Certifying the spin gap of an acyclic C₁₁H₁₃ non-Kekulé triradical in the Hubbard model

The molecule is C₁₁H₁₃, with the SMILES [CH2]C=CC(C=C[CH2])=CC([CH2])=C. Its 11 carbons, numbered in that order, have one π orbital each, and the 10 bonds are 1–2–…–7, 8–9–10, 4–8 and 9–11. The Hamiltonian is H = −t Σ hᵢⱼ + U Σ nᵢ↑nᵢ↓, where hᵢⱼ = Σσ (c†ᵢσ cⱼσ + h.c.) hops along a bond. Here t = 1 and U = 2, so energies are in units of t.

For 11 π electrons in this finite lattice model, E(S) is the lowest energy with total spin S. Which spin lies lowest, and by how much?

Bounds are rounded outwards (lower ones down, upper ones up). Gaps and ratios come from the rounded numbers.

The Hückel levels are ±2.117, ±1.640, ±1.414, ±0.911 and 0 (three times), so 11 free electrons leave an open shell, with three in the three orbitals at 0. That level is spanned by |1⟩ − |3⟩ + |5⟩ − |7⟩, |1⟩ − |3⟩ + |8⟩ − |10⟩ and |1⟩ − |3⟩ + |8⟩ − |11⟩. Atoms 1, 3, 5, 7, 8, 10 and 11 form one sublattice, against four in the other, so Lieb's theorem gives S = 3/2, but not the size of the gap. The table has the first four of the six possible spins.

S | multiplets | free electrons | E(S) ≤ (Lanczos vector)
1/2 | 104,544 | −12.16 | −8.030
3/2 | 81,675 | −12.16 | −8.132
5/2 | 24,200 | −10.34 | −6.845
7/2 | 2,904 | −7.51 | −5.007

The trial states suggest Δ = E(1/2) − E(3/2) ≈ 0.102, but a positive lower bound on Δ needs a lower bound on E(1/2) above −8.132. We minimize ⟨H⟩ over moments for which ⟨A†B⟩ is a positive semidefinite matrix, and verify the dual solution in interval arithmetic. The sector enters as ⟨A†Z⟩ = 0 for Z = Σnᵢ − 11 and the total Sᶻ − S and S⁺, which annihilate a multiplet's top state. Moments are averaged over particle–hole conjugation and the four permutations of the atoms that preserve H. Rung 0 draws A and B from 1, cᵢσ, nᵢ, nᵢ↑nᵢ↓, cᵢ↑cᵢ↓ and the spins Sᵢ, and each later rung adds a family, all together with adjoints, spin-rotated images and i ↔ j.

rung | added | moments | seconds | E(1/2) ≥ | E(3/2) ≥ | Δ ≥ | Δ ≤
0 | – | 234 and 234 | 0.3 | −12.164 | −12.164 | −4.032 | 4.134
1 | nᵢ↓cᵢ↑ on the 11 atoms | 314 and 314 | 0.3 | −8.814 | −8.413 | −0.682 | 0.383
2 | Sᶻᵢcⱼ↑ + S⁻ᵢcⱼ↓ on the 10 bonds | 565 and 565 | 1.2 | −8.360 | −8.244 | −0.228 | 0.214
3 | Sᶻᵢcₖ↑ + S⁻ᵢcₖ↓ on the 11 pairs i, k two bonds apart | 986 and 986 | 4.0 | −8.246 | −8.208 | −0.114 | 0.178
4 | c†ⱼ↓cᵢ↑cᵢ↓ on the 10 bonds | 1473 and 1473 | 8.5 | −8.241 | −8.202 | −0.109 | 0.172
5 | nᵢcⱼ↑ on the 10 bonds | 2058 and 2058 | 19 | −8.207 | −8.168 | −0.075 | 0.138
6 | c†c and cc on all 55 pairs (the D, Q and G conditions) | 3765 and 3765 | 93 | −8.142 | −8.159 | −0.010 | 0.129

No rung proves Δ > 0: the last leaves 0.112 between the bounds on E(1/2), which is 1.1 times the expected gap. The differences of each rung's two lower bounds, −0.401, −0.116, −0.038, −0.039, −0.039 and 0.017 from rung 1 on, are only estimates, and rungs 1, 2, 3, 4 and 5 have the sign opposite to the trial states'.

Fixing Sᶻ = 1/2 alone could never prove this order, since the quartet has such a component too. At rung 5 the bound with no condition on the spin is −8.233, against −8.207 for S = 1/2.

Some uncertified moments at rung 6, beside the symmetry-averaged trial states', are:

moment | S = 1/2, optimum | S = 1/2, trial | S = 3/2, optimum | S = 3/2, trial
⟨Sᶻ₁⟩ | 0.052 | 0.066 | 0.217 | 0.216
⟨Sᶻ₂⟩ | −0.022 | −0.027 | −0.068 | −0.072
⟨Sᶻ₃⟩ | 0.059 | 0.075 | 0.215 | 0.222
⟨Sᶻ₄⟩ | −0.034 | −0.048 | −0.074 | −0.081
⟨Sᶻ₈⟩ | 0.180 | 0.256 | 0.244 | 0.250
⟨Sᶻ₉⟩ | −0.035 | −0.034 | −0.085 | −0.089
⟨Sᶻ₁₀⟩ | 0.105 | 0.048 | 0.343 | 0.344
⟨h₁₂⟩ | 1.403 | 1.433 | 1.431 | 1.446
⟨h₂₃⟩ | 1.102 | 1.098 | 1.093 | 1.087
⟨h₃₄⟩ | 1.007 | 1.017 | 1.018 | 1.019
⟨h₄₈⟩ | 1.050 | 1.043 | 1.062 | 1.067
⟨h₈₉⟩ | 0.927 | 0.868 | 0.948 | 0.940
⟨h₉,₁₀⟩ | 1.115 | 1.149 | 1.124 | 1.131
electrons per orbital at −1.414 | 1.918 | 1.927 | 1.924 | 1.927
electrons per orbital at −0.911 | 1.870 | 1.872 | 1.882 | 1.889
electrons per orbital at 0.000 | 1.000 | 1.000 | 1.000 | 1.000
electrons per orbital at 0.911 | 0.130 | 0.128 | 0.118 | 0.111
electrons per orbital at 1.414 | 0.082 | 0.073 | 0.076 | 0.073

For other values of U the first rungs give these lower bounds on Δ.

U | E(3/2) ≤ | E(1/2) ≤ | difference | rung 1 | rung 2 | rung 3 | rung 4 | rung 5
1 | −9.949 | −9.878 | 0.071 | −0.374 | −0.113 | −0.053 | −0.050 | −0.036
4 | −5.599 | −5.494 | 0.105 | −1.021 | −0.355 | −0.171 | −0.164 | −0.116
8 | −3.215 | −3.144 | 0.071 | −0.996 | −0.313 | −0.120 | −0.116 | −0.073
16 | −1.677 | −1.638 | 0.039 | −0.661 | −0.178 | −0.046 | −0.045 | −0.024